Bose–Hubbard model on the maple-leaf lattice at filling 3

Each site of the infinite maple-leaf lattice (the 3.3.3.3.6 tiling, whose bonds form disjoint hexagons, disjoint triangles and dimers) holds any number of bosons, n = b†b. A site has 2 hexagon bonds, 2 triangle bonds and 1 dimer bond.
H = −Σ_hexagon K_ij − 2 Σ_triangle K_ij − ½ Σ_dimer K_ij + Σ u_i, with K_ij = b_i†b_j + h.c. and u = 50n(n − 1).
Bound e, the lowest energy per site at mean density ⟨n⟩ = 3.

Bounds and percentage ranges are rounded outwards (lower ends down, upper ends up). Gaps and other percentages come from the printed numbers.

Anderson's bound writes H as a sum of overlapping cluster Hamiltonians h, each at least its lowest level. A chemical potential handles the density: replacing u by v = u − 220n shifts e by −660. Each h conserves N = Σ n, so small N can be diagonalized (levels at or near the minimum are rounded down, to certified floors). For the tail of large N, h is bounded by a sum of one-site floors, since ±K_ij ≤ n_i + n_j.
A hexagon bond has h = −K₁₂ + (2/13)(v₁ + v₂). On |3, 3⟩, |4, 2⟩, |5, 1⟩, |6, 0⟩ (symmetrized) it is [−1440/13, −2√6, 0, 0; −2√6, −1240/13, −√10, 0; 0, −√10, −640/13, −√6; 0, 0, −√6, 360/13]. For N = 0…6 the lowest levels are 0, −34.846, −67.948, −88.245, −105.362, −110.928, −112.2094. For whole n the floor is (100/13)n² − (553/13)n ≥ 10n − 1149/13 on each end, so h ≥ 10N − 2298/13, which is at least −106.7693 from N = 7 on.
A triangle bond has 2 times the h of a hexagon bond.
A dimer bond has 1/2 times the h of a hexagon bond.
So e ≥ 660 − 112.2094 − 224.4188 + 1/2 × (−56.1047) ≥ 295.319.

Trial states bound e from above. The best Gutzwiller product of one-site states that was found has n = 3. On-site energy 300 and hopping 0 give e ≤ 300.000. Products of clusters of 2 sites, holding 1/6 of the hexagon bonds and 1/3 of the triangle bonds, give 299.643. Those of 3 sites, holding all the triangle bonds, give 298.916. A pair gas starts from n = 3 everywhere, with energy 300. Exciting a bond to (|4, 2⟩ + |2, 4⟩)/√2 costs Δ = 100, with matrix element τ = 2√6, 4√6 and √6 on hexagon, triangle and dimer bonds. Let ψ be the square root of a distribution that excites disjoint bonds with weight y² each, y = 0.047, 0.094 and 0.023. As ψ ≥ 0 and no off-diagonal element of H is positive, other hops can be dropped, and a bond that is excited with probability w adds at most w(Δ − 2τ/y). The monomer–dimer recursion gives w ≥ 0.002118, 0.008527 and 0.0005064. With 1, 1 and 1/2 bonds per site that adds at most −1.183, so e ≤ 298.817.

In the table, a cluster's bonds first have equal weights within a class, each with its share of its ends. Then each u, n and bond gets its own weight. The chemical potential is optimized for every entry. Sectors up to the listed N are certified one by one, on symmetric states, which hold the lowest level by Perron–Frobenius. A star is all the bonds at one site. Gaps from the reweighted bounds to 298.817 are relative to T = 2.27, the size of the retained hopping energy in the pair gas.
clusters | sites | N ≤ | states in the largest sector | e ≥ (equal) | e ≥ (reweighted) | gap | seconds
bonds | 2, 2, 2 | 24 | 13 | 295.319 | 295.319 | 154% | 0.2
triangles | 3, 3 | 12 | 91 | 296.895 | 296.994 | 80% | 0.6
two triangles on one bond | 4, 4 | 16 | 969 | 297.509 | 297.735 | 48% | 3
stars | 6 | 28 | 69224 | 297.937 | 298.283 | 24% | 240

Once averaged over the lattice's symmetries, a state has the same ⟨n⟩, ⟨u⟩ and ⟨K⟩ throughout each class, and reweighting exploits that. The optimum of the equally weighted stars has these uncertified averages:
part | averages | its best share of the class's u or K
α: 1 site of degree 5 | ⟨n⟩ = 3.00, ⟨u⟩ = 303.27 | 0.77
β: 2 sites of degree 1 | ⟨n⟩ = 3.00, ⟨u⟩ = 300.80 | 0.06
γ: 2 sites of degree 1 | ⟨n⟩ = 3.00, ⟨u⟩ = 301.73 | 0.17
δ: 1 site of degree 1 | ⟨n⟩ = 3.00, ⟨u⟩ = 300.33 | <0.01
2 hexagon bonds α–β | ⟨K⟩ = 1.04 | 1.00
2 triangle bonds α–γ | ⟨K⟩ = 1.58 | 1.00
1 dimer bond α–δ | ⟨K⟩ = 0.63 | 1.00
After reweighting, ⟨u⟩ = 301.76 to 302.29 on sites, ⟨K⟩ = 1.03 on hexagon bonds, ⟨K⟩ = 1.41 on triangle bonds and ⟨K⟩ = 0.77 on dimer bonds. Leaving the weights of n or of u unoptimized gives 297.983 or 297.937. With all weights free, also making equivalent sites agree on every P(n) up to n = 6 gives 298.285. Thus 298.285 ≤ e ≤ 298.817, and the Gutzwiller bound is too high by 52% to 76% of T.

With the hopping scaled by s, using reweighted two triangles on one bond:
s | e ≥ | Gutzwiller e ≤ | its largest |⟨b⟩|
1/4 | 299.885 | 300.000 | 0
1/2 | 299.507 | 300.000 | 0
3/4 | 298.807 | 300.000 | 0
5/4 | 296.261 | 299.781 | 0.66
3/2 | 294.389 | 298.630 | 0.97
2 | 289.604 | 294.626 | 1.21
As e is concave in s, the true hopping energy at s = 1 is at least (294.389 − 298.817)/0.5 = −8.856 and at most (298.817 − 299.885)/0.75 = −1.424.